Ground state of 15 particles with the Yukawa repulsion exp(−r)/r on a sphere under gravity

15 identical classical particles lie on the sphere ρ² + z² = 1, each with the energy U = 10(1 + z) (ρ is the distance from the z axis). Each of the 105 pairs adds v = exp(−r)/r, with r the straight-line distance. Enclose the lowest energy E₀ over all configurations.

Bounds are rounded outwards (lower ones down, upper ones up). Gaps come from the printed bounds.

The tangent in r² at r = 1.46 gives v ≥ 0.35471 − 0.091787r² (rounded outwards). All points lie in a ball of squared radius 1, so Σ_pairs r² ≤ 225, while U ≥ 0, and E₀ ≥ 16.5.

The best of 600 numerical descents (point group C2v), with its particles grouped by place on the meridian, and with distances and energies from the unrounded positions:
particles | ρ | z | azimuths φ (°) | nearest r | ΣU | Σv within
8 | 0.84 to 0.85 | −0.54 to −0.53 | 0 45 92 137 180 225 272 317 | 0.5 to 0.53 | 36.92545 | 10.08928
6 | 0.49 to 0.51 | −0.87 to −0.86 | 9 69 128 189 249 308 | 0.494 | 7.90647 | 11.44133
1 | 0 | −1 | – | 0.507 | 0 | 0
Pairs between rows add 24.22522 (1 with 2), 3.18593 (1 with 3), 6.99956 (2 with 3). The total, verified and rounded up, gives E₀ ≤ 100.7733.

Let K(x, x′) = Σ_m K_m(s, s′) cos m(φ − φ′), s being the place on the meridian. If each K_m is a positive semidefinite form in a few functions of s, then Σ_ij K, with i = j included, is a sum of squares. Subtracting it and sharing the one-body terms among the pairs gives E₀ ≥ 105 min [v − 2K(x, x′) + W(x) + W(x′)] with W = [U − K(x, x)]/14. With functions adapted to the trial configuration above, a semidefinite program picks K at sampled positions, and the minimum is then bounded rigorously on small cells that cover all positions. Its dual, the relaxed optimum, is a pair distribution that no configuration need have. The table gives its (uncertified) particle count and mean z in zones cut midway between the rows above. Gaps are relative to 15a|v′(a)| = 27.2, with a = 0.502 the median nearest distance.
functions for m = 0, 1, … | relaxed optimum | lower bound | gap | seconds
4 2 1 | 9.31 at −0.63, 3.65 at −0.89, 2.04 at −1 | 89.1 | 43% | 6.2
5 4 2 1 | 6.84 at −0.55, 7.66 at −0.86, 0.5 at −0.98 | 95.30 | 20% | 5.4
7 5 4 3 2 1 | 7.23 at −0.55, 6.68 at −0.84, 1.09 at −0.98 | 99.43 | 4.9% | 7.1
10 8 7 6 5 3 2 1 | 8.18 at −0.55, 5.8 at −0.87, 1.02 at −1 | 100.512 | 0.96% | 12
13 11 10 9 8 7 6 5 3 2 1 | 8.24 at −0.55, 5.76 at −0.87, 1 at −1 | 100.6297 | 0.53% | 20

A harmonic costs nothing on a thin ring where its own sum vanishes. On the trial's largest row, the unrounded angles give Σ_ij cos m(φ − φ′) = 0, 0.06, 0, 0.003, 0, 0.51, 0, 62.16, 0, 1.47 for m = 1 to 10. Of the best kernel's gap of 0.1436 (with shares from unrounded values), 19% is the trial's Σ_ij K, led by m = 6 (8%), m = 2 (6%) and m = 0 (4%). Passing from sampled positions to whole cells loses 34%, and the rest is pairs above the minimum.

The number n of particles with z > cos(3π/4) ≈ −0.707 is 8 in the trial and 8.24 in the best kernel's relaxed optimum. Once n is fixed, pairs with two, one or no particles there can have separate minima. For n = 8 a new kernel gives 28 × 0.9555347 + 56 × 0.9587248 + 21 × 0.962103 ≥ 100.6477. One more kernel is made for n = 0 to 7 together and one for n = 9 to 15 together (79 s in all), and each n takes the best bound from any kernel, the earlier ones included:
n | E, at least
0 to 5 | 100.9040
6 | 100.8169
7 | 100.7258
8 | 100.6477
9 | 100.6479
10 | 100.7745
11 to 15 | 100.8923
Bounds above 100.7733 rule out all but n = 7 to 9 for a ground state. In all, 100.6477 ≤ E₀ ≤ 100.7733, a gap of 0.46% against the tangent's 310%.